TM gap above band 4 of a rectangular photonic crystal of square rods, with plane group pg

Light in the plane of an infinite crystal obeys −∇²E = (2πν)² εE, for the field perpendicular to the plane, where ν is 1 over the vacuum wavelength. The cell is spanned by perpendicular vectors of lengths 1 and 0.8. With centres in fractional coordinates, ε = 9 in squares of side 0.14 (parallel to the axes) centred at (0, 0) and (0, 1/2); ε = 9 in squares of side 0.1 (parallel to the axes) centred at (0.45, 0.45) and (0.55, 0.95); and ε = 1 elsewhere. Bound max ν₄(k) and min ν₅(k) over the Brillouin zone.

Bounds, including that on |k|, are rounded outwards (lower ones down, upper ones up). So are the percentages that bound gap/midgap, which come from the printed bounds on ν.

Wave vectors are listed in the reciprocal basis, so exp(2πi G·r) is periodic for integers G = (h, j), and |G|² = h² + 1.5625j². The squares fill f = 2×0.14²/0.8 ≈ 0.04900 and 2×0.1²/0.8 ≈ 0.02500 of the cell. So ε has mean 1.592 and Fourier coefficients 8 × Σ f F S, where F is the product of sin x/x at x = π × side × each Cartesian component of G, and S is the mean of exp(−2πi G·r) over the centres. These are the first few, with each entry calculated from unrounded values:

G | G² | F | S | coefficient
(1, 0) | 1 | 0.968, 0.984 | 1, −0.951 | 0.192
(0, 1) | 1.5625 | 0.950, 0.974 | 0, 0 | 0
(1, 1) | 2.5625 | 0.920, 0.959 | 0, −0.095 + 0.294i | −0.018 + 0.056i
(2, 0) | 4 | 0.876, 0.935 | 1, 0.809 | 0.495
(2, 1) | 5.5625 | 0.832, 0.912 | 0, 0.182 − 0.559i | 0.033 − 0.102i
(0, 2) | 6.25 | 0.810, 0.900 | 1, 0.809 + 0.588i | 0.463 + 0.106i
(1, 2) | 7.25 | 0.784, 0.886 | 1, −0.769 − 0.559i | 0.171 − 0.099i

Write [g] for a function's matrix in the kept plane waves. Ritz's method, with [ε], gives upper bounds. By Cauchy–Schwarz, multiplication by a positive g is at least the operator that is [1/g]⁻¹ on those waves and 0 on the rest. Apply that to g = c − ε, with a constant c > 9. The omitted waves then decouple and see ε = c. So replacing [ε] by c − [1/g]⁻¹ gives lower bounds, so long as each omitted wave has |k + G|² ≥ cν².

Symmetry and time reversal leave 1/4 of the zone, a quadrilateral with corners Γ = (0, 0), X = (1/2, 0), Y = (0, 1/2) and S = (1/2, 1/2). There |k| ≤ 0.8004, so c = (least omitted |G| − 0.8004)²/1.26², rounded down, serves up to ν = 1.26. Where a coarse search puts the edges:

waves | next G² | c | ν₄ at X | ν₅ at (0, 1/8) | time
15 | 6.25 | 1.81 | ≤ 0.947, no lower bound | ≤ 1.021, no lower bound | 5 ms
47 | 18.0625 | 7.49 | ≤ 0.906, no lower bound | ≤ 1.007, no lower bound | 8 ms
133 | 55.0625 | 27.6 | [0.862, 0.884] | [0.9900, 0.9992] | 80 ms
353 | 140.5625 | 76.9 | [0.8771, 0.8818] | [0.9962, 0.9979] | 0.99 s

With 353 waves, the symmetry points and corners have:

k | vacuum ν² | ν₄ | ν₅
Γ | 0, 1 (×2), 25/16 (×2) | [0.861, 0.866] | [0.997, 1.000]
X | 1/4 (×2), 29/16 (×4) | [0.877, 0.882] | [1.169, 1.171]
Y | 0.39 (×2), 1.39 (×4) | [0.750, 0.755] | [1.110, 1.113]
S | 0.64 (×4), 2.64 (×4) | [0.644, 0.648] | [1.183, 1.187]

The quadratic form is convex in k. So on a triangle, the top Ritz value in the centre's four lowest states is greatest at a corner, and bounds ν₄ from above. Five triangles give ν₄ ≤ 0.9374:

corners | its ν there
Γ, Y, (1/4, 1/4) | 0.9374, 0.7999, 0.8390
Γ, X, (1/4, 1/4) | 0.9005, 0.9111, 0.8562
(1/4, 1/4), Y, S | 0.8399, 0.8144, 0.6769
(1/4, 1/4), X, (1/2, 1/4) | 0.8347, 0.9217, 0.8187
(1/4, 1/4), (1/2, 1/4), S | 0.8440, 0.8147, 0.6657

For ν₅, take the lower-bound form, replace it by its tangent in k at the centre, and add a large penalty, of rank four, on its own four lowest states there. The least eigenvalue is then at most ν₅², and concave in k, so it's least at a corner. Five triangles give ν₅ ≥ 0.9315:

corners | its ν there
Γ, Y, (1/4, 1/4) | 0.9315, 1.0442, 1.0402
Γ, (1/4, 0), (1/4, 1/4) | 0.9565, 1.0451, 1.0345
(1/4, 0), X, (1/4, 1/4) | 1.0466, 1.1537, 1.0452
(1/4, 1/4), Y, S | 1.0503, 1.0454, 1.1452
(1/4, 1/4), X, S | 1.0557, 1.1263, 1.1312

Now bisect the worst cell repeatedly, each half keeping its parent's bound if that is better.

triangles | max ν₄ ≤ | min ν₅ ≥ | gap/midgap ≥ | time
2 + 2 | 0.9921 | 0.8611 | not proved | 0.7 s
5 + 5 | 0.9374 | 0.9315 | not proved | 2.7 s
20 + 20 | 0.8863 | 0.9935 | 11.4% | 11 s
80 + 80 | 0.8819 | 0.9959 | 12.1% | 44 s

So 0.8819 < ν < 0.9959 has no TM mode. Conversely ν₄ ≥ 0.8771 at X and ν₅ ≤ 0.9979 at (0, 1/8), which encloses both edges and limits the ratio to 12.9%. Before rounding, the cutoff's uncertainty in those two levels makes up 95% of the enclosures' combined width. Those two Ritz states hold 75% and 19% of their electric energy where ε = 9.

TE modes fill this gap: band 4 runs from below 0.76 at S to above 1.22 at X.

With 147 waves and other sizes:

side | max ν₄ | min ν₅
0.11, 0.07 | [0.995, 1.050] | [1.031, 1.049]
0.13, 0.09 | [0.895, 0.933] | [1.002, 1.024]
0.15, 0.11 | [0.813, 0.841] | [0.964, 0.981]
0.17, 0.13 | [0.746, 0.770] | [0.920, 0.939]

Raising ε anywhere lowers every frequency, so 0.933 < ν < 0.964 stays free of TM modes even if each side errs independently by up to 0.01.